Adsorbed layer on the centred rectangular lattice, with a hard core, V₂, V₃ and V₄

The infinite centred rectangular lattice consists of the integer points (x, y) with x + y even, with metric R² = x² + 2y². Each site has an occupation n = 0 or 1, and H = Σ V nᵢnⱼ, counting each pair once, with couplings labelled by symmetry class. No two particles may form a pair of class 1. The particles model adatoms on the long-bridge sites of a bcc(110) face, ignoring any lower symmetry of the substrate.

class | R² | example | pairs per site
1 | 3 | (0,0) to (1,1) | 2
2 | 4 | (0,0) to (2,0) | 1
3 | 8 | (0,0) to (0,2) | 1
4 | 11 | (0,0) to (3,1) | 2

Bound the least energy per site E₀ at each coverage θ from 0 to close packing, for (V₂, V₃, V₄) = (12, 7, −1), (4, 2, 3), (10, 1, 2), (10, 1, −5), (−4, 1, 2) and (6, −1, 4).

With spatial averages θ = ⟨n⟩ and P = ⟨nᵢnⱼ⟩, the energy per site is E = V₂P₂ + V₃P₃ + 2V₄P₄. An inequality that holds in every state of a small cluster can be averaged over all the cluster's symmetry images. That makes it a linear constraint on these moments in any configuration, periodic or not. Below, a, b, c, … are the values on a cluster's sites, in order, and brackets give the classes of their pairs. Coexisting domains of two structures attain the chord between their points (θ, E). Kanamori's method proves a chord to be E₀ by writing E minus the chord as a sum of nonnegative terms.

For (12, 7, −1), E = 12P₂ + 7P₃ − 2P₄. A search of periodic cells suggests these structures, with moments (θ, P₂, P₃, P₄):
I: the empty lattice; (0, 0, 0, 0); E = 0
II: particles only where 3x − y ≡ 0 mod 8 (4-site cell); (1/4, 0, 0, 1/8); E = −1/4
III: particles only where x ≡ 0 mod 3 (3-site cell); (1/3, 0, 1/3, 1/3); E = 5/3
IV: particles only where x ≡ 0 mod 2 (2-site cell); (1/2, 1/2, 1/2, 0); E = 19/2

On the triangle a (0,0), b (3,1), c (0,2) [ac in class 3; ab, bc in 4], the integer N = a−b+c has ⟨N⟩ = θ and ⟨N²⟩ = 3θ + 2P₃ − 4P₄, so N(N−1) ≥ 0 gives L₁ = θ + P₃ − 2P₄ ≥ 0.
Chord I–II is exact, as E + θ = L₁ + 12P₂ + 6P₃ ≥ 0.
On the rhombus a (1,−1), b (0,0), c (2,0), d (1,1) [ab, ac, bd, cd excluded; bc in 2; ad in 3], N = a+b+c+d has ⟨N⟩ = 4θ and ⟨N²⟩ = 4θ + 2P₂ + 2P₃, so (N−1)(N−2) ≥ 0 gives L₂ = 1 − 4θ + P₂ + P₃ ≥ 0.
Chord II–III is exact, as E − (23θ − 6) = L₁ + 6L₂ + 6P₂ ≥ 0.
On (0,0), (0,2) [in class 3], L₃ = ⟨b(1−a)⟩ = θ − P₃ ≥ 0.
On (−2,0), (0,0), (1,1) [bc excluded; ab in 2; ac in 4], (b+c−a)(b+c−a−1) ≥ 0 gives L₄ = θ − P₂ − P₄ ≥ 0.
Chord III–IV is exact, as E − (47θ − 14) = 14L₂ + 7L₃ + 2L₄ ≥ 0.
Also 1/2 − θ = (1/2)L₂ + (1/2)L₃ + (1/2)L₄ + (1/2)P₄, so IV is close-packed.

So at chemical potential μ the ground state has θ = 1/4 for −1 < μ < 23 and θ = 1/3 for 23 < μ < 47. A linear program at fixed θ also bounds E₀, starting from the range that the one-site moment leaves each term alone (Fréchet's inequalities). The table gives its bound at the θ of II, III and IV as larger clusters are admitted, and the worst gap there, relative to |E| = 19/2 of IV.

θ | 1/4 | 1/3 | 1/2 | gap
each term alone (Fréchet) | −1/2 | −2/3 | −1 | 111%
plus L on ≤ 3 sites | −1/4 | −1/3 | −1/2 | 105%
plus L on ≤ 4 sites | −1/4 | 5/3 | 19/2 | 0

For (4, 2, 3), E = 4P₂ + 2P₃ + 6P₄. The candidates are:
I: θ = 0, E = 0
V: particles only at (0,0), with periods (2,2), (2,−2) (4-site cell); (1/4, 0, 0, 0); E = 0
IV: θ = 1/2, E = 3

Chord I–V is exact, as E = 4P₂ + 2P₃ + 6P₄ ≥ 0.
On the parallelogram a (0,0), b (2,0), c (−1,1), d (1,1) [ac, ad, bd excluded; ab, cd in 2; bc in 4], N = a+b+c+d has ⟨N⟩ = 4θ and ⟨N²⟩ = 4θ + 4P₂ + 2P₄, so (N−1)(N−2) ≥ 0 gives L₅ = 1 − 4θ + 2P₂ + P₄ ≥ 0.
Chord V–IV is exact, as E − (12θ − 3) = 2L₂ + L₅ + 5P₄ ≥ 0.
So θ = 1/4 for 0 < μ < 12. At θ = 1/2 the linear program's bound, with Fréchet's inequalities always kept, drops from 3 to 2 without L₂. No other single L matters there.

For (10, 1, 2), E = 10P₂ + P₃ + 4P₄. The candidates are:
I: θ = 0, E = 0
V: θ = 1/4, E = 0
III: θ = 1/3, E = 5/3
IV: θ = 1/2, E = 11/2

Chord I–V is exact, as E = 10P₂ + P₃ + 4P₄ ≥ 0.
Chord V–III is exact, as E − (20θ − 5) = L₂ + 4L₅ + P₂ ≥ 0.
Chord III–IV is exact, as E − (23θ − 6) = 2L₂ + L₃ + 4L₅ ≥ 0.
So θ = 1/4 for 0 < μ < 20 and θ = 1/3 for 20 < μ < 23. At θ = 1/2 the linear program's bound drops from 11/2 to 5 without L₂. No other single L matters there.

For (10, 1, −5), E = 10P₂ + P₃ − 10P₄. The candidates are:
I: θ = 0, E = 0
III: θ = 1/3, E = −3
IV: θ = 1/2, E = 11/2

Chord I–III is exact, as E + 9θ = 5L₁ + 4L₃ + 10P₂ ≥ 0.
Chord III–IV is exact, as E − (51θ − 20) = 20L₂ + 19L₃ + 10L₄ ≥ 0.
So θ = 1/3 for −9 < μ < 51. At θ = 1/2 the linear program's bound drops from 11/2 to 5 without L₂ and 1/2 without L₄. No other single L matters there.

For (−4, 1, 2), E = −4P₂ + P₃ + 4P₄. The candidates are:
I: θ = 0, E = 0
VI: particles only where y ≡ 0 mod 3 (3-site cell); (1/3, 1/3, 0, 0); E = −4/3
IV: θ = 1/2, E = −3/2

Chord I–VI is exact, as E + 4θ = 4L₄ + P₃ + 8P₄ ≥ 0.
Chord VI–IV is exact, as E − (−θ − 1) = L₂ + 5L₄ + 9P₄ ≥ 0.
So θ = 1/3 for −4 < μ < −1. At θ = 1/2 the linear program's bound drops from −3/2 to −2 without L₂. No other single L matters there.

For (6, −1, 4), E = 6P₂ − P₃ + 8P₄. The candidates are:
I: θ = 0, E = 0
VII: particles only where x ≡ 0 mod 4 (4-site cell); (1/4, 0, 1/4, 0); E = −1/4
IV: θ = 1/2, E = 5/2

Chord I–VII is exact, as E + θ = L₃ + 6P₂ + 8P₄ ≥ 0.
Chord VII–IV is exact, as E − (11θ − 3) = L₃ + 3L₅ + 5P₄ ≥ 0.
So θ = 1/4 for −1 < μ < 11.

The searches whose results were kept took under 0.01 s, with candidate clusters and inequalities already listed.